A quadrilateral in the magnetic field B = 6

The vertices are (0, 0), (2, 0), (3, 2) and (0, 1). Bound the lowest eigenvalue λ₁ of the continuum (−i∇ − A)², with curl A = B and hard walls.

Bounds, including that on |A|, are rounded outwards (lower ones down, upper ones up). Percentages come from the printed bounds.

The flux is 6×3.5/2π = 3.34 quanta. Take A = B(0.1x − 0.7y + 0.5, 0.3x − 0.1y − 0.5).

corner | A/B | squared
(0, 0) | (0.5, −0.5) | 0.5
(2, 0) | (0.7, 0.1) | 0.5
(3, 2) | (−0.6, 0.2) | 0.4
(0, 1) | (−0.2, −0.6) | 0.4

So |A| ≤ 0.708B, and by the triangle inequality no √λₙ moves faster than 0.708 per unit of B. If the bound so carried for level n exceeds Ritz value n − 1, Lehmann–Goerisch restores tight lower bounds below n. Each step thus spends at least one level. At B = 0, where Lehmann–Goerisch starts the chain from Liu's bound on a higher level, 7.0261 ≤ λ₁ ≤ 7.0262. Each row carries one bound to the next field, checks it against the Ritz value below it, and encloses λ₁ there.

at the old B | new B | carried bound | Ritz | λ₁
λ₂₃ ≥ 106.7 | 0.3 | (√106.7 − 0.2124)² ≥ 102.3 | λ₂₂ ≤ 99.63 | 7.030 to 7.031
λ₂₂ ≥ 98.82 | 0.45 | (√98.82 − 0.1062)² ≥ 96.71 | λ₂₁ ≤ 93.25 | 7.035 to 7.036
λ₁₉ ≥ 90.20 | 0.95 | (√90.20 − 0.354)² ≥ 83.60 | λ₁₈ ≤ 82.34 | 7.066 to 7.067
λ₁₈ ≥ 81.54 | 1.15 | (√81.54 − 0.1416)² ≥ 79.00 | λ₁₇ ≤ 77.88 | 7.085 to 7.086
λ₁₆ ≥ 75.97 | 1.35 | (√75.97 − 0.1416)² ≥ 73.52 | λ₁₅ ≤ 72.65 | 7.107 to 7.108
λ₁₅ ≥ 71.92 | 1.7 | (√71.92 − 0.2478)² ≥ 67.77 | λ₁₄ ≤ 67.35 | 7.155 to 7.156
λ₁₄ ≥ 66.83 | 2.05 | (√66.83 − 0.2478)² ≥ 62.83 | λ₁₃ ≤ 62.24 | 7.214 to 7.215
λ₁₃ ≥ 61.91 | 2.35 | (√61.91 − 0.2124)² ≥ 58.61 | λ₁₂ ≤ 58.03 | 7.272 to 7.273
λ₁₂ ≥ 57.66 | 2.5 | (√57.66 − 0.1062)² ≥ 56.05 | λ₁₁ ≤ 55.54 | 7.305 to 7.306
λ₁₁ ≥ 55.37 | 3.1 | (√55.37 − 0.4248)² ≥ 49.22 | λ₁₀ ≤ 48.78 | 7.453 to 7.454
λ₁₀ ≥ 48.65 | 3.4 | (√48.65 − 0.2124)² ≥ 45.73 | λ₉ ≤ 45.40 | 7.539 to 7.540
λ₉ ≥ 45.25 | 3.6 | (√45.25 − 0.1416)² ≥ 43.36 | λ₈ ≤ 42.75 | 7.601 to 7.602
λ₈ ≥ 42.67 | 4.35 | (√42.67 − 0.531)² ≥ 36.01 | λ₇ ≤ 35.73 | 7.860 to 7.861
λ₇ ≥ 35.68 | 4.7 | (√35.68 − 0.2478)² ≥ 32.78 | λ₆ ≤ 32.60 | 7.997 to 7.998
λ₆ ≥ 32.51 | 5.3 | (√32.51 − 0.4248)² ≥ 27.84 | λ₅ ≤ 27.62 | 8.254 to 8.255
λ₅ ≥ 27.60 | 5.8 | (√27.60 − 0.354)² ≥ 24.00 | λ₄ ≤ 23.84 | 8.488 to 8.490
λ₄ ≥ 23.79 | 6 | (√23.79 − 0.1416)² ≥ 22.42 | λ₃ ≤ 17.56 | 8.58808 to 8.58813

After 17 steps with 556 quintic functions (5.1 s), 8.58808 ≤ λ₁ ≤ 8.58813, a width of 0.0032% of the magnetic shift, which is about 8.58813 − 7.0261 = 1.56203. Also 12.39 ≤ λ₂ ≤ 12.40 and 17.55 ≤ λ₃ ≤ 17.56. The Landau bound λ₁ ≥ B reaches 70% of λ₁, and the diamagnetic bound, which is the field-free 7.0261, reaches 82%. Uncertified, the field-free state has the position covariance C ≈ [0.170, 0.0325; 0.0325, 0.0733], so its shift B² det C/tr C ≈ 1.69 in the best linear gauge is 1.08 times the true one.